Three lower bounds compared for a cosine potential between two walls

(a) A particle on 0 < θ < π, with ψ = 0 at both ends, has H = −d²/dθ² + V with V = 2 cos 2θ − (1/2) cos 3θ (ħ²/2m = 1). E₀ is its lowest energy. Bound E₀ by a solvable potential, by a factorization and by Temple's inequality.
(b) As in (a), with V = 2 cos 2θ − 2 cos 3θ.

Bounds are rounded outwards (lower ones down, upper ones up), and energy variances are rounded up. Gaps, percentages and ratios of misses come from the rounded numbers as printed.

(a) Writing ψ = f(θ) sin θ turns H into −∇² + V on f, where ∇²f = f″ + 2f′ cot θ, with weight sin²θ, and V gains the constant 1. With c = cos θ ∈ [−1, 1] and the constant 1 included, V = −2c³ + 4c² + 3c/2 − 1.

Without V, level n is n(n + 2). Since
  V + 61/54 = −2c³ + 4c² + 3c/2 + 7/54 = (c + 1/6)²(14/3 − 2c) ≥ 0
min–max gives E₀ ≥ −61/54.

For real W(θ), integrating ‖f′ + Wf‖² by parts gives H = A†A + U, with A = d/dθ + W and U = V + div W − W², where div W = W′ + 2W cot θ. As A†A ≥ 0, E₀ ≥ inf U, and a number lies under U if the difference can be written with no negative term. With W = (kc² + bc + a) sin θ, U = k²c⁶ + 2bkc⁵ + (2ak + b² − k²)c⁴ + (2ab − 2bk + 5k − 2)c³ + (a² − 2ak − b² + 4b + 4)c² + (−2ab + 3a − 2k + 3/2)c − a² − b − 1, and inf U is largest near a = −0.202, b = −0.897 and k = 0.286. For W = (7c²/25 − 22c/25 − 1/5) sin θ,
  div W = 7c³/5 − 88c²/25 − 29c/25 + 22/25 and W² = −49c⁶/625 + 308c⁵/625 − 73c⁴/125 − 528c³/625 + 389c²/625 + 44c/125 + 1/25
  U = 49c⁶/625 − 308c⁵/625 + 73c⁴/125 + 153c³/625 − 89c²/625 − 3c/250 − 4/25
  U + 9/50 = (c − 1/3)²[(c + 5/12)²[(1 − c)(1603/3750 − 49c/625) + 23587/90000] + (953/103680 − 287c/54000)] + (3311/180000)(c + 5/9)² ≥ 0
so E₀ ≥ −9/50 = −0.18.

Let E₁ be the next level. Without V, level n is n(n + 2). Since
  V + 7/6 = −2c³ + 4c² + 3c/2 + 1/6 = (c + 1/6)²(14/3 − 2c) + 1/27 ≥ 0
min–max gives E₁ ≥ 3 − 7/6 = 11/6. If E₁ ≥ ρ, then (H − E₀)(H − ρ) ≥ 0, so a state of mean energy η < ρ and variance σ² gives Temple's bounds η − σ²/(ρ − η) ≤ E₀ ≤ η.

For f = 1 − c²/3, Hf = 2c⁵/3 − 4c⁴/3 − 5c³/2 + 5c²/3 + 3c/2 − 1/3. Averaging over the normalized measure, ⟨cⁿ⁺²⟩/⟨cⁿ⟩ = (n + 1)/(n + 4) and odd moments vanish, so ⟨c²⟩ = 1/4, ⟨c⁴⟩ = 1/8, ⟨c⁶⟩ = 5/64, ⟨c⁸⟩ = 7/128 and ⟨c¹⁰⟩ = 21/512. Then
  ‖f‖² = ⟨c⁴/9 − 2c²/3 + 1⟩ = 1/72 − 1/6 + 1 = 61/72
  (f, Hf) = ⟨−2c⁷/9 + 4c⁶/9 + 3c⁵/2 − 17c⁴/9 − 3c³ + 16c²/9 + 3c/2 − 1/3⟩ = 5/144 − 17/72 + 4/9 − 1/3 = −13/144
  ‖Hf‖² = ⟨4c¹⁰/9 − 16c⁹/9 − 14c⁸/9 + 80c⁷/9 + 137c⁶/36 − 115c⁵/9 − 23c⁴/6 + 20c³/3 + 41c²/36 − c + 1/9⟩ = 7/384 − 49/576 + 685/2304 − 23/48 + 41/144 + 1/9 = 113/768
so η = (−13/144)/(61/72) = −13/122 and σ² = (113/768)/(61/72) − (13/122)² < 0.163. Thus E₀ ≥ −13/122 − 0.163/(11/6 + 13/122) > −0.191.

So −0.180 ≤ E₀ ≤ −0.106, a gap of 3.7% of the zero-point energy (2.00). Numerically (uncertified) E₀ ≈ −0.1311. On the same scale the lower bounds −1.130, −0.180 and −0.191 miss it by 50%, 2.4% and 3.0%, and the upper by 1.3%. Here the factorization comes 0.0599/0.0489 ≈ 1.2 times closer than Temple's inequality.

(b) With c = cos θ ∈ [−1, 1] and the constant 1 included, V = −8c³ + 4c² + 6c − 1.

Without V, level n is n(n + 2). Since
  V + 19/8 = −8c³ + 4c² + 6c + 11/8 = (c + 3/8)²(19/2 − 8c) + c²/2 + 5/128 ≥ 0
min–max gives E₀ ≥ −19/8.

With W = (kc² + bc + a) sin θ, U = k²c⁶ + 2bkc⁵ + (2ak + b² − k²)c⁴ + (2ab − 2bk + 5k − 8)c³ + (a² − 2ak − b² + 4b + 4)c² + (−2ab + 3a − 2k + 6)c − a² − b − 1, and inf U is largest near a = −0.716, b = −1.00 and k = 1.21. For W = (37c²/30 − 29c/30 − 7/10) sin θ,
  div W = 37c³/6 − 58c²/15 − 137c/30 + 29/30 and W² = −1369c⁶/900 + 1073c⁵/450 + 347c⁴/150 − 841c³/225 − 577c²/450 + 203c/150 + 49/100
  U = 1369c⁶/900 − 1073c⁵/450 − 347c⁴/150 + 857c³/450 + 637c²/450 + 2c/25 − 157/300
  U + 27/50 = (12/125)(c + 5/12)² + c²(c + 2/3)²[(1 − c)(7807/2700 − 1369c/900) + 7/2700] + c²(83c/12150 + 2023/60750) ≥ 0
so E₀ ≥ −27/50 = −0.54.

Without V, level n is n(n + 2). Since
  V + 19/8 = −8c³ + 4c² + 6c + 11/8 = (c + 3/8)²(19/2 − 8c) + c²/2 + 5/128 ≥ 0
min–max gives E₁ ≥ 3 − 19/8 = 5/8.

For f = 1 − c/2 − c²/2, Hf = 4c⁵ + 2c⁴ − 13c³ − 5c²/2 + 5c. Averaging over the normalized measure, ⟨cⁿ⁺²⟩/⟨cⁿ⟩ = (n + 1)/(n + 4) and odd moments vanish, so ⟨c²⟩ = 1/4, ⟨c⁴⟩ = 1/8, ⟨c⁶⟩ = 5/64, ⟨c⁸⟩ = 7/128 and ⟨c¹⁰⟩ = 21/512. Then
  ‖f‖² = ⟨c⁴/4 + c³/2 − 3c²/4 − c + 1⟩ = 1/32 − 3/16 + 1 = 27/32
  (f, Hf) = ⟨−2c⁷ − 3c⁶ + 19c⁵/2 + 39c⁴/4 − 57c³/4 − 5c² + 5c⟩ = −15/64 + 39/32 − 5/4 = −17/64
  ‖Hf‖² = ⟨16c¹⁰ + 16c⁹ − 100c⁸ − 72c⁷ + 199c⁶ + 85c⁵ − 495c⁴/4 − 25c³ + 25c²⟩ = 21/32 − 175/32 + 995/64 − 495/32 + 25/4 = 97/64
so η = (−17/64)/(27/32) = −17/54 and σ² = (97/64)/(27/32) − (17/54)² = 4949/2916. Thus E₀ ≥ −17/54 − (4949/2916)/(5/8 + 17/54) = −123/58 > −2.121.

So −0.540 ≤ E₀ ≤ −0.314, a gap of 8.0% of the zero-point energy (2.84). Numerically (uncertified) E₀ ≈ −0.4265. On the same scale the lower bounds −2.375, −0.540 and −2.121 miss it by 69%, 4.0% and 60%, and the upper by 4.0%. Here the factorization comes 1.6945/0.1135 ≈ 15 times closer than Temple's inequality.